A lower bound worked in full for the pentadienyl radical (C₅H₇), (3e, 3o)

The model geometry is planar C2v, with these bond lengths in Å: C1–C2, C4–C5 1.35; C2–C3, C3–C4 1.40; C1–H1, C5–H6 1.08; C1–H2, C5–H7 1.08; C2–H3, C4–H5 1.08; C3–H4 1.08. Angles: C4–C3–C2 124°, C1–C2–C3 124°, H3–C2–C3 117°, H1–C1–C2 121°, H2–C1–C2 122°. Dihedrals: C4–C3–C2–C1 180°, H1–C1–C2–C3 0°. H is the Coulomb Hamiltonian of 3 electrons in the 3 natural orbitals of a ²B₁ CASSCF/cc-pVDZ solution, with 17 inner orbitals (9 a₁, 1 b₁, 7 b₂) kept full.

Orbitals (C2v labels; main atomic weights):
1 (a₂): π(C1–C2, C4–C5); C1/C5 2p 50%, C2/C4 2p 49%
2 (b₁): nonbonding π; C1/C5 2p 68%, C3 2p 30%
3 (a₂): π*(C1–C2, C4–C5); C2/C4 2p 49%, C1/C5 2p 49%

With E_pq = Σ_σ a†_pσ a_qσ, and leaving out the constant energy of the nuclei and inner orbitals, H = Σ h_pq E_pq + ½ Σ (pq|rs)(E_pq E_rs − δ_qr E_ps). The integrals below, rounded to whole millihartrees (mEh), define this finite model, whose lower bounds say nothing about the continuum. Those not related to them by permutation symmetry are zero.
h₁₁ = −887, h₂₂ = −713, h₃₃ = −560, h₁₃ = 30
(11|11) = 297, (22|22) = 296, (33|33) = 307, (11|22) = 274, (11|33) = 296, (22|33) = 280
(12|12) = 83, (13|13) = 69, (23|23) = 84
(11|13) = −10, (12|23) = 79, (13|22) = 20, (13|33) = −8

Enclose its lowest doublet energy E by a trial state and a certificate short enough to check.

Energy bounds are rounded outwards (lower ones down, upper ones up), and floors on eigenvalues and the certificate's constant are rounded down. Gaps come from the printed energies.

The determinant Φ with occupations |210⟩ has E₀ = 2h₁₁ + h₂₂ + (11|11) + 2(11|22) − (12|12) = −1725. These orthogonal functions have its spin:
E₃₂E₂₁Φ, with squared norm 2 and coupling to Φ h₁₃ + (11|13) + (12|23) + (13|22) = 119
E₃₁²Φ/2, with coupling to Φ (13|13) = 69, lies −2h₁₁ + 2h₃₃ − (11|11) + (33|33) − 2(11|22) + 2(22|33) + (12|12) − (23|23) = 675 above it
On Φ and these, H − E₀ has the lower triangle [0; 119, 846; 69, −116, 675]. The coefficients 1, −0.15, −0.12 give E ≤ −1725 − 27.681/1.0594 ≤ −1751.12. Full CI, which is numerically exact, gives E ≤ −1756.900, so the correlation energy E₀ − E is 31.900 mEh.

On 3 electrons, H is a sum over pairs of K = (h + h′)/2 + v, where h and h′ act on the pair's two electrons and v is their repulsion. A doublet has on average 1.5 singlet and 1.5 triplet pairs. Each costs at least K's lowest eigenvalue for its spin (the D condition). The normalized pair 11 has 2×(−887)/2 + 297 = −590.0, and 12 has (−887 − 713)/2 + 274 ± 83. Here are K's blocks, as rounded lower triangles, each with a floor on its eigenvalues that was proved by exact elimination.
Singlet 11, 13, 22, 33: [−590.0; 7.1, −358.5; 83.0, 111.7, −417.0; 69.0, 9.9, 84.0, −253.0] ≥ −631.1
Singlet 12, 23: [−443.0; 114.0, −272.5] ≥ −500.2
Triplet 12, 23: [−609.0; 44.0, −440.5] ≥ −619.8
Triplet 13: −496.5
So E ≥ −1.5×631.1 − 1.5×619.8 ≥ −1876.4, a gap of 375% of the correlation energy.

Holes give the Q condition. The full shell has the Fock elements F₁₁ = −887 + 297 + 2×274 − 83 + 2×296 − 69 = 398, F₂₂ = −713 + 296 + 2×274 − 83 + 2×280 − 84 = 524, F₃₃ = −560 + 307 + 2×296 − 69 + 2×280 − 84 = 746 and F₁₃ = −27, and the energy tr(h + F) = −492. Its 3 holes have −F for h and the same repulsion, and form 1.5 singlet and 1.5 triplet pairs.
Singlet 11, 13, 22, 33: [−101.0; 4.9, −207.0; 83.0, 111.7, −228.0; 69.0, 7.8, 84.0, −439.0] ≥ −475.6
Singlet 12, 23: [−104.0; 112.5, −271.0] ≥ −327.7
Triplet 12, 23: [−270.0; 45.5, −439.0] ≥ −450.5
Triplet 13: −345.0
So E ≥ −492 − 1.5×475.6 − 1.5×450.5 ≥ −1881.2, a gap of 390%.

Subtracting squares first does better. Let γ_pq = ⟨E_pq⟩ and Γ_pq,rs = Σ_στ ⟨a†_pσ a†_qτ a_sτ a_rσ⟩ = Γ_qp,sr = Γ_rs,pq in a real state, so that ⟨H⟩ = Σ h_pq γ_pq + ½ Σ (pr|qs) Γ_pq,rs. ‖B‖² is ⟨B†B⟩ summed over any spin components, and P†_pq = a†_p↑a†_q↓ + a†_q↑a†_p↓ (one term if p = q).
s₁ = ‖E₁₂ + 0.39E₂₃ + 0.28E₃₂ + 0.11E₂₁‖² = 0.0121γ₁₁ + 1.0784γ₂₂ + 0.1521γ₃₃ + 0.0858γ₁₃ + 1.0121Γ₁₂,₂₁ + 0.2305Γ₂₃,₃₂ + 0.22Γ₁₁,₂₂ + 0.6458Γ₁₂,₂₃ + 0.8416Γ₁₃,₂₂ + 0.2184Γ₂₂,₃₃
s₂ = ‖P†₁₁ + 0.6P†₂₂ + 0.16P†₃₃‖² = 1.3856 − γ₁₁ − 0.36γ₂₂ − 0.0256γ₃₃ + 0.5Γ₁₁,₁₁ + 0.18Γ₂₂,₂₂ + 0.0128Γ₃₃,₃₃ + 0.6Γ₁₁,₂₂ + 0.16Γ₁₁,₃₃ + 0.096Γ₂₂,₃₃
s₃ = ‖E₂₃ − 0.39E₁₂ + 0.28E₂₁ − 0.11E₃₂‖² = 0.0784γ₁₁ + 0.1642γ₂₂ + γ₃₃ + 0.56γ₁₃ + 0.2305Γ₁₂,₂₁ + 1.0121Γ₂₃,₃₂ − 0.2184Γ₁₁,₂₂ + 0.6458Γ₁₂,₂₃ − 0.8416Γ₁₃,₂₂ − 0.22Γ₂₂,₃₃
s₄ = ‖P†₂₂ − 0.58P†₁₁ − 0.09P†₃₃‖² = 1.3445 − 0.3364γ₁₁ − γ₂₂ − 0.0081γ₃₃ + 0.1682Γ₁₁,₁₁ + 0.5Γ₂₂,₂₂ + 0.00405Γ₃₃,₃₃ − 0.58Γ₁₁,₂₂ + 0.0522Γ₁₁,₃₃ − 0.09Γ₂₂,₃₃

In ⟨H⟩ − 140.9s₁ − 97.5s₂ − 8.4s₃ − 22.3s₄, these coefficients change:
constant: −1.3856×97.5 − 1.3445×22.3 ≥ −165.08
γ₁₁: −887 − 0.0121×140.9 + 97.5 − 0.0784×8.4 + 0.3364×22.3 ≈ −784.36
γ₂₂: −713 − 1.0784×140.9 + 0.36×97.5 − 0.1642×8.4 + 22.3 ≈ −808.93
γ₃₃: −560 − 0.1521×140.9 + 0.0256×97.5 − 8.4 + 0.0081×22.3 ≈ −587.15
γ₁₃: 60 − 0.0858×140.9 − 0.56×8.4 ≈ 43.21
Γ₁₁,₁₁: 148.5 − 0.5×97.5 − 0.1682×22.3 ≈ 96
Γ₁₂,₂₁: 83 − 1.0121×140.9 − 0.2305×8.4 ≈ −61.54
Γ₂₂,₂₂: 148 − 0.18×97.5 − 0.5×22.3 = 119.3
Γ₂₃,₃₂: 84 − 0.2305×140.9 − 1.0121×8.4 ≈ 43.02
Γ₃₃,₃₃: 153.5 − 0.0128×97.5 − 0.00405×22.3 ≈ 152.16
Γ₁₁,₂₂: 83 − 0.22×140.9 − 0.6×97.5 + 0.2184×8.4 + 0.58×22.3 ≈ 8.27
Γ₁₁,₃₃: 69 − 0.16×97.5 − 0.0522×22.3 ≈ 52.24
Γ₁₂,₂₃: 158 − 0.6458×140.9 − 0.6458×8.4 ≈ 61.58
Γ₁₃,₂₂: 158 − 0.8416×140.9 + 0.8416×8.4 ≈ 46.49
Γ₂₂,₃₃: 84 − 0.2184×140.9 − 0.096×97.5 + 0.22×8.4 + 0.09×22.3 ≈ 47.72
Sharing each, unrounded, among its equal moments gives new integrals, and a new K.
Singlet 11, 13, 22, 33: [−592.36; 1.13, −320.76; 8.27, 32.87, −570.33; 52.24, 3.96, 47.72, −282.83] ≥ −600.95
Singlet 12, 23: [−584.18; 61.59, −375.02] ≥ −600.98
Triplet 12, 23: [−461.10; −0.01, −461.06] ≥ −461.11
Triplet 13: at least −458.76
So E ≥ −165.08 − 1.5×600.98 − 1.5×461.11 ≥ −1758.22, a gap of 4.1%, and with the short trial state −1758.22 ≤ E ≤ −1751.12.

What each square buys, with the weights optimized afresh each time:
square | E ≥ with those up to it | E ≥ with all but it
s₁ | −1789.3 | −1865.9
s₂ | −1761.3 | −1789.3
s₃ | −1759.7 | −1760.0
s₄ | −1758.2 | −1759.7

A semidefinite program over all squares of aa, a†a† and a†a (DQG) certifies −1757.970 (a gap of 3.4%, in 0.01 s). Adding T1 and T2′, the sums of two squares of cubic operators whose three-electron terms cancel, gives −1756.901 (exact but for rounding).